LiHe⁴⁺ at a bond length of 10, lowest δ state: bounding the mean distance from the nucleus of charge 2 from both sides by a moment bootstrap

An electron moves around two fixed nuclei on the z axis: A, of charge 3, at z = −5, and B, of charge 2, at z = 5. Its distances are a from A and b from B. E is the lowest level with angular momentum 2 about the z axis. In atomic units, without the constant Coulomb energy between A and B,
  H = −∇²/2 + V, with V = −3/a − 2/b.
Take it as known from a trial state that E ≤ −0.695204. The trial state's other means are not bounds, however. The task is to bound the mean distance from the nucleus of charge 2 in the exact state, without a basis set.

Use the prolate spheroidal coordinates λ = (a + b)/10 and μ = (a − b)/10, and let p = λ² − μ², so that λ ≥ 1, −1 ≤ μ ≤ 1 and V = μ/(5p) − λ/p. The lowest state is unique and has no nodes beyond those that its symmetry forces, so it is χ times a function of λ and μ, where χ = (x + iy)². As ∇²χ = 0, ∇²(χf) = χΔf, where Δf = ∇²f + 2∇χ·∇f/χ. Then
  |∇λ|² = (λ² − 1)/(25p), |∇μ|² = (1 − μ²)/(25p), ∇λ·∇μ = 0, Δλ = 6λ/(25p), Δμ = −6μ/(25p).
The quantity to bound is the mean of O = 5λ − 5μ. In the trial state, which comes from a large variational calculation, this mean is about 10.28 (computed).

Let ψ be the lowest state, ⟨X⟩ the mean of X with weight |ψ|², and g = ∇ ln(ψ/χ). For any function f, ⟨f(H − E)⟩ = 0, which after integrating by parts reads
  ⟨f|g|²/2 + f(V − E) − Δf/4⟩ = 0.
For any vector field Y, integrating by parts gives
  ⟨Y·g + div Y/2⟩ = 0,
where div includes the weight |χ|², so that div(h∇v) = ∇h·∇v + hΔv. Here Y and ∇f must stay bounded near the charges, have no jumps, and grow at most like a power, so that no boundary term is left. The bootstrap keeps a few of these identities, forgets that they come from a wave function, and allows any probability distribution of the configuration and of g that satisfies them. The bound is the most extreme mean of any allowed distribution. An identity that this distribution already satisfies can't improve it alone. One that it violates may not either, if other distributions tie with it. To prove a bound, add the identities with multipliers, so that f and Y become sums. Completing the square in g gives
  ⟨f(V − E) − Δf/4 + div Y/2 − |Y|²/(2f)⟩ ≤ 0, provided that f ≥ 0.
As f ≥ 0, this stays true with E raised to −0.695204. Call the function in these brackets U. Then if O + U ≥ C everywhere, ⟨O⟩ ≥ C, and if O − U ≤ C everywhere, ⟨O⟩ ≤ C. “Proved” means that this was verified rigorously for all configurations by Bernstein subdivision. Proved bounds are rounded outwards. Limits are for ε → 0⁺, and a vanishing probability can still add to a mean that is large there. The distributions are rounded, so they meet even the kept identities only to within about 3% of their terms.

Each round scans a list of 26 simple identities for single additions, taking each f with its matching Y. It also looks for groups, by adding all the identities up to some degree and, if they gain, dropping the least useful in turn. It sets aside additions that gain too little, are numerically doubtful, or would bring more than 6 new identities or 14 in all. Of the rest it keeps the one with the largest estimate of ln(old gap/new gap)/(n + 1), even if another has a better bound. Here n is the number of identities added, and the gap is to the trial state's mean of O. Any other additions shown are picked afterwards, and only if their bounds are worse and don't nearly tie. The tests on the distributions also come afterwards, and play no part in the choice.

First the lower bound. Start with (1) and (2):
  (1) f = 1: ⟨|g|²⟩/2 + ⟨μ/p⟩/5 − ⟨λ/p⟩ − E = 0.
  (2) Y = ∇λ: ⟨∇λ·g⟩ + 3⟨λ/p⟩/25 = 0.
With f = 0.5 and Y = 5∇λ, ⟨O⟩ ≥ 0.7 is proved.
The allowed distribution with the smallest ⟨O⟩ is about this one (computed), which no wave function has:
  probability 1 at λ = 1.154, μ = 1 (on the axis, 0.77 from B), with g = −10∇λ

Round 1. Some of the candidate identities, tested on this distribution with E = −0.695204:
  (3) Y = ∇μ: ⟨∇μ·g⟩ − 3⟨μ/p⟩/25 = 0.
    Here the left side is 0 − 0.362 ≈ −0.362.
  (4) f = μ: ⟨μ|g|²⟩/2 + 3⟨μ/p⟩/50 − ⟨λμ/p⟩ + ⟨μ²/p⟩/5 − E⟨μ⟩ = 0.
    Here the left side is 2.00 + 0.18 − 3.48 + 0.60 + 0.70 ≈ 0.00.
  (5) Y = μ∇λ: ⟨μ∇λ·g⟩ + 3⟨λμ/p⟩/25 = 0.
    Here the left side is −0.400 + 0.417 ≈ 0.017.
  (6) Y = μ∇μ: ⟨μ∇μ·g⟩ + ⟨1/p⟩/50 − 7⟨μ²/p⟩/50 = 0.
    Here the left side is 0 + 0.060 − 0.422 ≈ −0.362.
  (7) Y = λ∇μ: ⟨λ∇μ·g⟩ − 3⟨λμ/p⟩/25 = 0.
    Here the left side is 0 − 0.417 ≈ −0.417.
Adding identities to those kept so far would give (computed):
  (3): ⟨O⟩ ≥ 1.1
  (4) and (5): no gain (meaning under about 1% of what is left to gain)
  (6): ⟨O⟩ ≥ 8.0
  (7): ⟨O⟩ ≥ 1.1
Keep (6). With f = 42.6 and Y = 240∇λ − 230μ∇μ, ⟨O⟩ ≥ 8 is proved.
The allowed distribution with the smallest ⟨O⟩ is about this one (computed), which no wave function has:
  probability 0.63 at λ = 1.18, μ = −0.73 (2.3 from A), with g = −5.63∇λ − 3.94∇μ
  probability 0.37 at λ = 1.8, μ = 0.7 (5.5 from B), with g = −5.63∇λ + 3.78∇μ

Round 2. Some of the candidate identities, tested on this distribution with E = −0.695204:
  (3) as above.
    Here the left side is −0.0436 + 0.0529 ≈ 0.0093.
  (8) Y = μ²∇λ: ⟨μ²∇λ·g⟩ + 3⟨λμ²/p⟩/25 = 0.
    Here the left side is −0.0678 + 0.0696 ≈ 0.0018.
  (9) f = μ²: ⟨μ²|g|²⟩/2 − ⟨1/p⟩/50 + 7⟨μ²/p⟩/50 − ⟨λμ²/p⟩ + ⟨μ³/p⟩/5 − E⟨μ²⟩ = 0.
    Here the left side is 0.257 − 0.017 + 0.064 − 0.580 − 0.048 + 0.359 ≈ 0.035.
  (7) as above.
    Here the left side is −0.0450 + 0.0554 ≈ 0.0104.
  (4) as above.
    Here the left side is −0.063 − 0.026 + 0.462 + 0.091 − 0.140 ≈ 0.324.
  (5) as above.
    Here the left side is −0.0002 − 0.0554 ≈ −0.0556.
  (10) f = λ: ⟨λ|g|²⟩/2 − 3⟨λ/p⟩/50 − ⟨λ²/p⟩ + ⟨λμ/p⟩/5 − E⟨λ⟩ = 0.
    Here the left side is 0.72 − 0.07 − 1.46 − 0.09 + 0.98 ≈ 0.08.
  (11) Y = λ∇λ: ⟨λ∇λ·g⟩ + 7⟨λ²/p⟩/50 − ⟨1/p⟩/50 = 0.
    Here the left side is −0.199 + 0.204 − 0.017 ≈ −0.012.
Adding identities to those kept so far would give (computed):
  (3): ⟨O⟩ ≥ 8.18
  (8) and (9): ⟨O⟩ ≥ 8.95
  (7): ⟨O⟩ ≥ 8.12
  (4) and (5): ⟨O⟩ ≥ 8.84
  (10) and (11): ⟨O⟩ ≥ 8.31
Keep (8) and (9). Leaving one of them out would give, for example (computed):
  (8) alone: no gain
  (9) alone: ⟨O⟩ ≥ 8.09
With f = 37.3 + 24μ² and Y = (200 + 150μ²)∇λ − 260μ∇μ, ⟨O⟩ ≥ 8.91 is proved.
The allowed distribution with the smallest ⟨O⟩ is about this one (computed), which no wave function has:
  probability 0.735 at λ = 1.244, μ = −0.64 (3.0 from A), with g = −5.55∇λ − 3.53∇μ
  probability 0.18 at λ = 1.687, μ = 0.53 (5.8 from B), with g = −5.5∇λ + 3.13∇μ
  probability 0.085 at λ = 1.36, μ = −1 (on the axis, 1.8 from A), with g = −5.71∇λ − 4.24∇μ

Round 3. Some of the candidate identities, tested on this distribution with E = −0.695204:
  (5) as above.
    Here the left side is 0.0546 − 0.0705 ≈ −0.0159.
  (10) as above.
    Here the left side is 0.61 − 0.06 − 1.38 − 0.12 + 0.93 ≈ −0.02.
  (7) as above.
    Here the left side is −0.0563 + 0.0705 ≈ 0.0142.
  (11) as above.
    Here the left side is −0.172 + 0.194 − 0.016 ≈ 0.006.
  (3) as above.
    Here the left side is −0.0475 + 0.0571 ≈ 0.0096.
  (4) as above.
    Here the left side is −0.209 − 0.029 + 0.588 + 0.077 − 0.320 ≈ 0.107.
Adding identities to those kept so far would give (computed):
  (5), (7), (10) and (11): ⟨O⟩ ≥ 9.64
  (3): ⟨O⟩ ≥ 9.16
  (4) and (5): ⟨O⟩ ≥ 9.26
Keep (5), (7), (10) and (11). Leaving one of them out would give, for example (computed):
  (5), (7) and (10) alone: ⟨O⟩ ≥ 9.40
  (5), (10) and (11) alone: ⟨O⟩ ≥ 9.34
With f = 16.7 + 13.8λ + 13μ² and Y = (69 + 100λ − 30μ + 40μ²)∇λ + (34λ − 160μ)∇μ, ⟨O⟩ ≥ 9.62 is proved.
The allowed distribution with the smallest ⟨O⟩ is about this one (computed), which no wave function has:
  probability 0.887 at λ = 1.284, μ = −0.62 (3.3 from A), with g = −5.87∇λ − 3.62∇μ
  probability 0.078 at λ = 1.31, μ = −1 (on the axis, 1.6 from A), with g = −5.65∇λ − 4.28∇μ
  probability 0.02 at λ = 1.3, μ = 0.8 (2.5 from B), with g = −4.67∇λ + 1.95∇μ
  probability 0.012 at λ = 1.46, μ = 1 (on the axis, 2.3 from B), with g = −4.51∇λ + 2.21∇μ
  probability 0.003 at λ = 8, μ = 0 (in the midplane), with g = −6.84∇λ − 2.14∇μ
  probability 0.018ε at λ = 1/ε + 1, μ = 0 (far away, in the midplane), with g = −7.25∇λ − 2.46∇μ

Round 4. Some of the candidate identities, tested on this distribution with E = −0.695204:
  (3) as above.
    Here the left side is −0.0620 + 0.0622 ≈ 0.0002.
  (12) Y = λμ∇λ: ⟨λμ∇λ·g⟩ + 7⟨λ²μ/p⟩/50 − ⟨μ/p⟩/50 = 0.
    Here the left side is 0.102 − 0.120 + 0.010 ≈ −0.008.
  (13) f = λ²: ⟨λ²|g|²⟩/2 + ⟨1/p⟩/50 − 7⟨λ²/p⟩/50 − ⟨λ³/p⟩ + ⟨λ²μ/p⟩/5 − E⟨λ²⟩ = 0.
    Here the left side tends to +∞.
  (14) Y = λ²∇λ: ⟨λ²∇λ·g⟩ + 4⟨λ³/p⟩/25 − ⟨λ/p⟩/25 = 0.
    Here the left side tends to −∞.
  (15) Y = μ²∇μ: ⟨μ²∇μ·g⟩ + ⟨μ/p⟩/25 − 4⟨μ³/p⟩/25 = 0.
    Here the left side is −0.0237 − 0.0207 + 0.0409 ≈ −0.0035.
Adding identities to those kept so far would give (computed):
  (3): no gain
  (12): no gain
  (13) and (14): ⟨O⟩ ≥ 9.74
  (15): ⟨O⟩ ≥ 9.86
Keep (15). With f = 35.97 + 30.6λ − 17.7μ² and Y = (155 + 200λ − 33μ − 107μ²)∇λ + (150λ − 291μ − 200μ²)∇μ, ⟨O⟩ ≥ 9.84 is proved.

Now the upper bound. Start with (1) and (2).
No bound is found with these alone, so the search first adds (4), (5), (6), (7), (10) and (11).
With f = 3.91 + 26.11λ − 29.6μ and Y = (33.3 + 131λ − 149.4μ)∇λ + (130λ − 152μ)∇μ, ⟨O⟩ ≤ 10.327 is proved.
The allowed distribution with the largest ⟨O⟩ is about this one (computed), which no wave function has:
  probability 0.78 at λ = 1.313, μ = −0.65 (3.3 from A), with g = −5.27∇λ − 4.69∇μ
  probability 0.2 at λ = 1.361, μ = −0.94 (2.1 from A), with g = −5.23∇λ − 4.75∇μ
  probability 0.011 at λ = 1, μ = 0.5 (between A and B, 2.5 from B), with g = −5.89∇λ − 3.55∇μ
  probability 0.009 at λ = 8, μ = 1 (on the axis, 35 from B), with g = −5.09∇λ − 4.85∇μ

Round 1. Some of the candidate identities, tested on this distribution with E = −0.695204:
  (16) f = λ³: ⟨λ³|g|²⟩/2 + 3⟨λ/p⟩/50 − 6⟨λ³/p⟩/25 − ⟨λ⁴/p⟩ + ⟨λ³μ/p⟩/5 − E⟨λ³⟩ = 0.
    Here the left side is 3.55 + 0.07 − 0.47 − 3.09 − 0.26 + 4.79 ≈ 4.59.
  (17) Y = λ³∇λ: ⟨λ³∇λ·g⟩ + 9⟨λ⁴/p⟩/50 − 3⟨λ²/p⟩/50 = 0.
    Here the left side is −1.24 + 0.56 − 0.09 ≈ −0.77.
  (3) as above.
    Here the left side is −0.0711 + 0.0691 ≈ −0.0020.
  (18) f = μ³: ⟨μ³|g|²⟩/2 − 3⟨μ/p⟩/50 + 6⟨μ³/p⟩/25 − ⟨λμ³/p⟩ + ⟨μ⁴/p⟩/5 − E⟨μ³⟩ = 0.
    Here the left side is −0.192 + 0.035 − 0.080 + 0.447 + 0.054 − 0.257 ≈ 0.007.
  (19) Y = μ³∇λ: ⟨μ³∇λ·g⟩ + 3⟨λμ³/p⟩/25 = 0.
    Here the left side is 0.0539 − 0.0536 ≈ 0.0003.
Adding identities to those kept so far would give (computed):
  (16) and (17): ⟨O⟩ ≤ 10.292
  (3): ⟨O⟩ ≤ 10.312
  (18) and (19): no gain
Keep (16) and (17). Leaving one of them out would give, for example (computed):
  (16) alone: ⟨O⟩ ≤ 10.293
With f = 9.039 + 29.42λ − 38.616μ + 0.16λ³ and Y = (48.15 + 158.3λ − 200.86μ + 0.4λ³)∇λ + (155λ − 205.3μ)∇μ, ⟨O⟩ ≤ 10.2929 is proved.
The allowed distribution with the largest ⟨O⟩ is about this one (computed), which no wave function has:
  probability 0.624 at λ = 1.472, μ = −0.69 (3.9 from A), with g = −5.3∇λ − 4.65∇μ
  probability 0.31 at λ = 1.171, μ = −0.77 (2.0 from A), with g = −5.29∇λ − 4.62∇μ
  probability 0.028 at λ = 1, μ = 0.4 (between A and B, 3.0 from B), with g = −5.46∇λ − 3.15∇μ
  probability 0.027 at λ = 1.7, μ = −1 (on the axis, 3.5 from A), with g = −5.28∇λ − 4.76∇μ
  probability 0.011 at λ = 2.5, μ = 1 (on the axis, 7.5 from B), with g = −5.36∇λ − 3.92∇μ

Round 2. Some of the candidate identities, tested on this distribution with E = −0.695204:
  (3) as above.
    Here the left side is −0.0695 + 0.0672 ≈ −0.0023.
  (9) as above.
    Here the left side is 0.267 − 0.016 + 0.061 − 0.570 − 0.063 + 0.364 ≈ 0.043.
  (8) as above.
    Here the left side is −0.0701 + 0.0684 ≈ −0.0017.
  (12) as above.
    Here the left side is 0.125 − 0.138 + 0.011 ≈ −0.002.
  (20) f = λμ: ⟨λμ|g|²⟩/2 + ⟨λμ²/p⟩/5 − ⟨λ²μ/p⟩ − E⟨λμ⟩ = 0.
    Here the left side is −0.475 + 0.114 + 0.987 − 0.640 ≈ −0.014.
Adding identities to those kept so far would give (computed):
  (3): ⟨O⟩ ≤ 10.2918
  (8) and (9): ⟨O⟩ ≤ 10.2917
  (12) and (20): ⟨O⟩ ≤ 10.2884
Keep (12) and (20). Leaving one of them out would give, for example (computed):
  (12) alone: ⟨O⟩ ≤ 10.2898
  (20) alone: ⟨O⟩ ≤ 10.2893
With f = 10.4319 + 34.05λ − 44.906μ + 0.4λμ + 0.06λ³ and Y = (55.77 + 183.9λ − 230.76μ − λμ − 0.2λ³)∇λ + (174λ − 240μ)∇μ, ⟨O⟩ ≤ 10.2888 is proved.
One more round was tried, but did not end in a better proved bound.

Together, 9.84 ≤ ⟨O⟩ ≤ 10.2888.